Delsarte–Yudin and Cohn–Woo three-point bounds for 38 particles on the sphere S⁵ with the long-range repulsion −r^(3/2)

N = 38 classical particles lie on the unit sphere in ℝ⁶, and r is the chord between two. The energy E sums −r^(3/2) over all 703 pairs, and E₀ is its minimum.

Bounds are rounded outwards (lower ones down, upper ones up). The percentages that pairs and triples leave or close come from the printed bounds.

With t = x·y = 1 − r²/2, a pair has f(t) = −(2 − 2t)^(3/4). The zonal polynomials of S⁵ are P₁ = t, P₂ = (6t² − 1)/5, P₃ = (8t³ − 3t)/5, P₄ = (80t⁴ − 48t² + 3)/35, P₅ = (24t⁵ − 20t³ + 3t)/7, … By the addition theorem, each structure factor S_k = 1 + (1/19) Σ_pairs P_k(t) is a sum of squares. For h = Σ c_k P_k,
E = 722 c₀ − 19 h(1) + Σ_pairs (f − h) + 19 Σ_(k≥1) c_k S_k,
so E₀ ≥ 722 c₀ − 19 h(1) if h ≤ f and c₁, c₂, … ≥ 0.

Where should h touch f? The uniform moments are ⟨t^j⟩ = 0, 1/6, 0, 1/16, 0, … If S₁ to S_m vanished, a particle's 37 partners would have Σ t^j = 38⟨t^j⟩ − 1 = −1, 16/3, −1, 11/8, −1, … up to j = m. Rule m, the Gauss or Radau quadrature for these sums, puts w partners at each root t of a polynomial. As f's derivatives are nonnegative, its Hermite interpolant there is an h ≤ f. Each has c_k ≥ 0, and proves E₀ ≥ 19 Σ w f. The last column is the rule's own 1 + Σ w P_(m+1)(t), which no real configuration can make negative. All entries are calculated from the unrounded t and w.
m | polynomial | t (w) | f(t) | lower bound | S_(m+1)
1 | 37t + 1 | −1/37 (37) | −1.716 | −1206.2 | −6.4
2 | (t + 1)(108t − 13) | −1 (4.87), 0.120 (32.13) | −2.828, −1.528 | −1194.19 | −6.1
3 | 93t² + 15t − 13 | −0.463 (15.91), 0.302 (21.09) | −2.237, −1.285 | −1190.987 | −1.1
4 | (t + 1)(104t² + 4t − 13) | −1 (0.8), −0.373 (17.4), 0.335 (18.8) | −2.828, −2.134, −1.239 | −1190.7861 | 0.52
At m = 5, 88t³ + 120t² − 3t − 15 has a root outside (−1, 1). Rule 4 has S₆ = 3.7, S₇ = −0.079, S₈ = 0.69, S₉ = 0.34, S₁₀ = 2.1. Imposing S_k ≥ 0 up to k = 18 gives −1190.7853.

For an explicit h of degree 4, round the nodes to −1, −0.4, −0.4, 0.3, 0.3 (doubled where h is tangent). Calculated unrounded and shown to 7 decimals, f's divided differences are
order 0: −2.8284271, −2.1645545, −2.1645545, −1.2870518, −1.2870518
order 1: 1.1064544, 1.1595828, 1.2535753, 1.3789841
order 2: 0.0885473, 0.134275, 0.1791554
order 3: 0.0351752, 0.0641149
order 4: 0.0222613
h = −2.8284271 + 1.1064544(t + 1) + 0.0885473(t + 1)(t + 0.4) + 0.0351752(t + 1)(t + 0.4)² + 0.0222613(t + 1)(t + 0.4)²(t − 0.3)
= −1.6819943 + 1.2613393t + 0.1612124t² + 0.0685671t³ + 0.0222613t⁴
= −1.6537343 + 1.287052 P₁ + 0.1454743 P₂ + 0.0428545 P₃ + 0.0097393 P₄.
Here f − h = (t + 1)(t + 0.4)²(t − 0.3)² f⁽⁵⁾(ξ)/120 ≥ 0, h(1) = −0.1686142 and E₀ ≥ −1190.793.

Could real particles follow rule 4? Call its shells A, B, C. The polynomials ℓ_a = Σ ℓ_ak P_k that are 1 on shell a and 0 on the others are 0.0498 + 0.046 P₁ + 0.9962 P₂, 0.379 − 1.4988 P₁ − 1.8777 P₂, 0.5712 + 1.4528 P₁ + 0.8816 P₂. Sums of their products would be uniform averages, so a pair in shell c, at t, would carry 38 Σ ℓ_ak ℓ_bk P_k(t)/n_k − ℓ_a(1)δ_bc − ℓ_b(1)δ_ac triangles with the other sides a and b, where n_k = 1, 6, 20 counts harmonics. The table uses the unrounded t and ℓ, and takes each triangle on one of its sides.
ab on c | Gram determinant | count
AA on A | −4 | −0.218
AB on A | −1.886 | 0.597
AC on A | −0.442 | −0.579
BB on A | −0.557 | −2.071
BC on A | −0.001 | 18.871
CC on A | −0.448 | 0.509
BB on B | 0.478 | 5.922
BC on B | 0.702 | 10.572
CC on B | 0.553 | 7.361
CC on C | 0.739 | 10.968
The count is negative for AA on A, AC on A and BB on A. The count is positive, although a negative determinant forbids the triangle, for AB on A, BC on A and CC on A.

For three distinct particles x, y, z let u = x·y, v = x·z, p = y·z − uv and q = (1 − u²)(1 − v²). The zonal polynomials of the azimuths about x become Q₀ = 1, Q₁ = p, Q₂ = (5p² − q)/4, Q₃ = (7p³ − 3pq)/4, Q₄ = (21p⁴ − 14p²q + q²)/8, Q₅ = (33p⁵ − 30p³q + 5pq²)/8, … Averaged over triples, M_k[i, j] = 36⟨u^i v^j Q_k⟩ + ⟨u^(i+j) (1 − u²)^k⟩ is positive semidefinite, by the same addition theorem, and the Gram determinant requires q ≥ p². A semidefinite program adds this up to total degree D, and interval arithmetic verifies its bound.
D | moments | nearest shells t (w) with w > 0.06, uncertified | lower bound | seconds
8 | 40 | −1 (0.2), −0.92 (0.8), −0.36 (17.3), 0.19 (0.3), 0.34 (18.4) | −1190.7778 | 0.1
10 | 66 | …, −0.77 (0.7), −0.37 (15.7), −0.18 (1.6), 0.33 (17.7), 0.44 (0.7) | −1190.7679 | 0.3
12 | 101 | …, −0.7 (0.8), −0.43 (4.4), −0.33 (12.5), 0.18 (1.1), 0.34 (17.5) | −1190.7644 | 1.6
14 | 146 | …, −0.64 (1.2), −0.35 (16.1), −0.11 (0.4), 0.25 (2.6), 0.35 (15.9) | −1190.7614 | 2.7
16 | 203 | …, −0.6 (1.7), −0.37 (10.3), −0.3 (5.6), 0.12 (1.1), 0.35 (17.5) | −1190.7578 | 8.6
At D = 16 the partners aren't all resolved into sharp shells. Each t is a group's mean, and the rms spread about the means is 0.03.

The best of 1000 numerical descents has, numerically, 4 kinds of site (20 + 6 + 6 + 6), with t from −0.983 to 0.385. Its verified energy gives −1190.7578 ≤ E₀ ≤ −1190.7276. Random positions average −1161.58, so the correlation energy (the amount that the upper bound saves) is 29.15. Pairs alone leave 0.20% of the correlation energy. Triples close 13.0% of that at D = 8, 30.2% at D = 10, 36.2% at D = 12, 41.4% at D = 14 and 47.7% at D = 16, leaving 0.10%.

At D = 10 the gain over pairs (uncertified) falls to 13% without M₁, 31% without M₂ and 21% without M₃. It stays above 95% without any one of q ≥ p², M₀, M₄ and M₅. At D = 16, S₁ to S₈ are 0, 0, 0, 0.058, 0.65, 3.2, 0.26, 0.71 in the relaxed optimum (where 0 means under 10⁻⁴) and 2.9×10⁻⁸, 0.00014, 0.00089, 0.13, 0.70, 2.9, 0.47, 0.68 in the trial. On the trial, the certificate's slack comes from M₃ (38%), penalized triangles (30%), M₁ (11%), M₇ (7%), M₄ (6%), M₂ (6%) and smaller terms (2%). No pair's slack can exceed the gap, so interval bounds on it show that a ground state has every r ≥ 0.07.